A pseudospin-7/2 Bose gas with collision energies 2, 5, 0, 7: bounds for all particle numbers

N bosons share the 8 states of a pseudospin f = 7/2, such as the lowest Landau level of a sphere with 7 vortices. With n_F the number of pairs of total spin F = 1, 3, 5, 7,
H = 2 n₁ + 5 n₃ + 7 n₇.
Bound the ground-state energy E_N for every N, and the energy per pair e = lim 2E_N/N².

Bounds are rounded outwards (lower ones down, upper ones up). Gaps and percentages come from the printed numbers, and pair fractions are rounded to sum to 1.

The energy per pair is linear in the fractions x_F of pairs with each F, and any condensate bounds it from above. In one Zeeman state the x_F are squared Clebsch–Gordan coefficients, and the energies are about 7 for |7/2⟩, 3.769 for |5/2⟩, 4.599 for |3/2⟩ and 4.146 for |1/2⟩. The lowest has x = (0, 0, 6/13, 7/13). Among all superpositions of two Zeeman states, the following have the two lowest interior minima. The state √p |5/2⟩ + √(1 − p) |−5/2⟩ has (49/13) p² + (49/13) (1 − p)² + (10463/3003) p(1 − p), which is 33101/12012 ≤ 2.756 at p = 1/2. The state √p |5/2⟩ + √(1 − p) |−3/2⟩ has (49/13) p² + (1973/429) (1 − p)² + (8458/3003) p(1 − p), which is 5323/1925 ≤ 2.766 at p = 23/40. A search over all 8 amplitudes finds nothing below the best of these, so e ≤ 2.756, with x ≈ (0.1488, 0.0947, 0.4730, 0.2835).

For k = 1, …, 7, the rank-k multipole's square, N + 2 Σ R_k(F) n_F with the 6j symbol R_k(F) = 8{7/2 7/2 F; 7/2 7/2 k}, isn't negative. So G_k = Σ R_k(F) x_F ≥ −1/(N − 1), which tends to 0. Minimizing over the x_F under such conditions bounds e from below. Start from e ≥ 0 at x₅ = 1, and each time impose the violated one that gains most. Bounds come from the unrounded minima.
1. G₂ = (85 x₁ + 5 x₃ − 55 x₅ + 49 x₇)/105 is −11/21 there. Imposing G₂ ≥ 0 gives e ≥ 0.785, at x₁ = 11/28 and x₅ = 17/28. In its place, G₁ (which was −0.048) would give 0.403 and G₃ (which was −0.013) would give 0.156.
2. G₃ = (−143 x₁ + 93 x₃ − 3 x₅ + 49 x₇)/231 is −0.251 there. Imposing G₃ ≥ 0 gives e ≥ 2.326, at x₁ ≈ 0.233, x₃ ≈ 0.372 and x₅ ≈ 0.395. In its place, G₁ (which was −0.40) would give 2.258 and G₆ (which was −0.056) would give 1.180.
3. G₁ = (−59 x₁ − 39 x₃ − 3 x₅ + 49 x₇)/63 is −0.47 there. Imposing G₁ ≥ 0 gives e ≥ 2.708, at x₁ ≈ 0.146, x₃ ≈ 0.093, x₅ ≈ 0.482 and x₇ ≈ 0.279.
All 7 now hold. As Σ x_F = 1,
2 x₁ + 5 x₃ + 7 x₇ = 1162/429 + (2825/572) G₂ + (331/52) G₃ + (9/11) G₁,
so for every N, (1162/429) N(N − 1) − (3467/286) N ≤ 2E_N ≤ (33101/12012) N(N − 1).

Unrounded, the best condensate has G₁ = 0, G₂ ≈ 0.0095, G₃ = 0, G₄ ≈ 0.24, G₅ ≈ 0.17, G₆ ≈ 0.058, G₇ ≈ 0.14. With its energy rounded up to 2.756, the excess of 0.048 over 2.708 comes from the certificate's terms (multiplier times value in the unrounded state), led by (2825/572)·0.00952 for G₂ (98%). The other 2% is rounding.

Any q of the bosons have at least the q-particle ground energy, so that energy per pair also bounds e. It can be taken for the plain H, or after subtracting the best multiples of the G_k.
q | levels | e ≥, plain | e ≥, with G_k | gap | time
2 | 4 | 0.000 | 2.708 | 3.7% | <1 ms
3 | 10 | 0.882 | 2.708 | 3.7% | 40 ms
4 | 24 | 1.305 | 2.708 | 3.7% | 80 ms
6 | 94 | 1.880 | 2.708 | 3.7% | 0.1 s
8 | 289 | 2.152 | 2.708 | 3.7% | 0.2 s
Gaps are shares of 73/18 − 2.756, the gain over the mean pair energy. So 2.708 ≤ e ≤ 2.756. With the energy capped at that upper bound, the linear program proves that the optimal condensate has 0.134 ≤ x₁ ≤ 0.149 and a spin per boson, √(15.75 G₁), of at most 0.96.

At finite N, the bounds on E_N are:
N | ≥ (same certificate) | ≥ (linear program at this N) | ≤ (diagonalization) | ≤ (condensate)
6 | 4.2 | 10.8 | 28.3 | 41.4
8 | 27.3 | 32.4 | 60.3 | 77.2
9 | 42.9 | 46.7 | 79.7 | 99.3
12 | 106.0 | 106.0 | 155.5 | 181.9
16 | 228.0 | 228.0 | 296.0 | 330.7